Certified correlations of a spin-(½, 3/2, 1) Heisenberg strip with three sites, two triangles and two squares per cell

Each cell n ∈ ℤ has spins aₙ, bₙ and cₙ of lengths ½, 3/2 and 1 (ħ = 1), and

H = Σₙ [aₙ·bₙ + aₙ·cₙ + cₙ·aₙ₊₁ + aₙ·bₙ₊₁ + bₙ·aₙ₊₁ + bₙ·bₙ₊₁].

Bound the mean of O = (bₙ·cₙ)², averaged over n, in every ground state, and then other correlations.

Bounds, including those on probabilities, are rounded outwards (lower ones down, upper ones up). Widths and probabilities come from the printed bounds.

The spectrum of O runs from 1 to 6.25. A matrix-product state of bond dimension χ = 48 has energy at most U = −4.6023 per cell. A ground state of H is a trial state for H + tΣₙO, so if that operator's energy is at least L(t), then t⟨O⟩ ≥ L(t) − U.

For t = 2, that operator is the sum of the translates of

K = 0.75 a₁·b₁ + 0.25 a₂·b₂ + 0.25 a₁·c₁ + 0.75 a₂·c₂ + c₁·a₂ + a₁·b₂ + b₁·a₂ + b₁·b₂ + (b₁·c₁)² + (b₂·c₂)².

The lowest sectors of K begin at −1.817 for total spin 0, −1.921 for 1 and −1.784 for 2. So ⟨O⟩ ≥ (−1.921 + 4.6023)/2 ≥ 1.340.

For t = −1, take

K = a₁·b₁ + a₁·c₁ + c₁·a₂ + a₁·b₂ + b₁·a₂ + b₁·b₂ − (b₁·c₁)².

The lowest sectors of K begin at −9.407 for total spin 0, −9.782 for 1 and −8.287 for 2. So ⟨O⟩ ≤ (−9.782 + 4.6023)/(−1) ≤ 5.180.

Averaged over translations, any state's density matrix on the consecutive sites b₁, c₁, a₂, b₂, c₂, a₃, b₃ (written b₁…b₃) has equal marginals on its first and last four spins. Minimizing the energy over all such matrices, at round values of t picked with hindsight from the optimization below, gives:

t | L(t) | ⟨O⟩
−1 | −9.251 | ≤ 4.649
−0.5 | −6.396 | ≤ 3.588
−0.2 | −5.3366 | ≤ 3.672
0.5 | −3.866 | ≥ 1.472
1 | −2.980 | ≥ 1.622
2 | −1.490 | ≥ 1.556

With t optimized for each side, and shown rounded, the interval closes as follows. A longer cluster gave a lower L(0) and is left out. Each row rests on separate certificates, which are not printed. Widths are fractions of the operator's spectral range.

best cluster tried of each length, by L(0) | L(0) | best t (lower, upper) | ⟨O⟩ | width | time
a₁…b₂ | −5.856 | 3.35, −0.613 | 1.072 to 4.879 | 73% | 0.1 s
a₁…c₂ | −5.477 | 2.21, −0.4914 | 1.347 to 4.656 | 63% | 0.3 s
b₁…b₃ | −4.865 | 1.153, −0.368 | 1.627 to 3.354 | 33% | 1 s

Without any U, b₁…b₃ allows 1 to 6.25; with U = −3.696 (χ = 1), 1.126 to 5.398; with U = −4.156 (χ = 2), 1.334 to 4.406; with U = −4.488 (χ = 4), 1.536 to 3.644; with U = −4.571 (χ = 8), 1.600 to 3.437.

The same method bounds other means. The last two columns, from the density matrix that gives L(0) and from the trial state, are uncertified.

operator | spectral range | proved on b₁…b₃ | width | at L(0) | trial state
aₙ·bₙ | 2 | −0.347 to 0.634 | 49% | 0.202 | 0.145
aₙ·cₙ | 1.5 | −0.947 to 0.005 | 63% | −0.599 | −0.626
aₙ·bₙ₊₁ | 2 | −1.023 to 0.007 | 52% | −0.542 | −0.448
bₙ·bₙ₊₁ | 6 | −3.000 to −2.117 | 15% | −2.818 | −2.600
bₙ·cₙ | 4 | −0.904 to 1.162 | 52% | 0.275 | 0.253
(bₙ·cₙ)² | 5.25 | 1.627 to 3.354 | 33% | 2.181 | 2.236
aₙ·aₙ₊₁ | 1 | −0.197 to 0.25 | 45% | 0.136 | 0.139
cₙ·cₙ₊₁ | 3 | −0.478 to 1 | 49% | 0.969 | 0.911
bₙ·cₙ₊₁ | 4 | −1.293 to 1.170 | 62% | 0.110 | 0.217

These averages over n have consequences. The spins aₙ and bₙ add up to 1 with mean probability 5.8 to 54.9%. The spins aₙ and cₙ add up to ½ with mean probability 33.0 to 96.5%. The spins aₙ and bₙ₊₁ add up to 1 with mean probability 37.1 to 88.7%. The signs of ⟨aₙ·bₙ⟩, ⟨aₙ·cₙ⟩, ⟨aₙ·bₙ₊₁⟩, ⟨bₙ·cₙ⟩, ⟨aₙ·aₙ₊₁⟩, ⟨cₙ·cₙ₊₁⟩ and ⟨bₙ·cₙ₊₁⟩ stay open.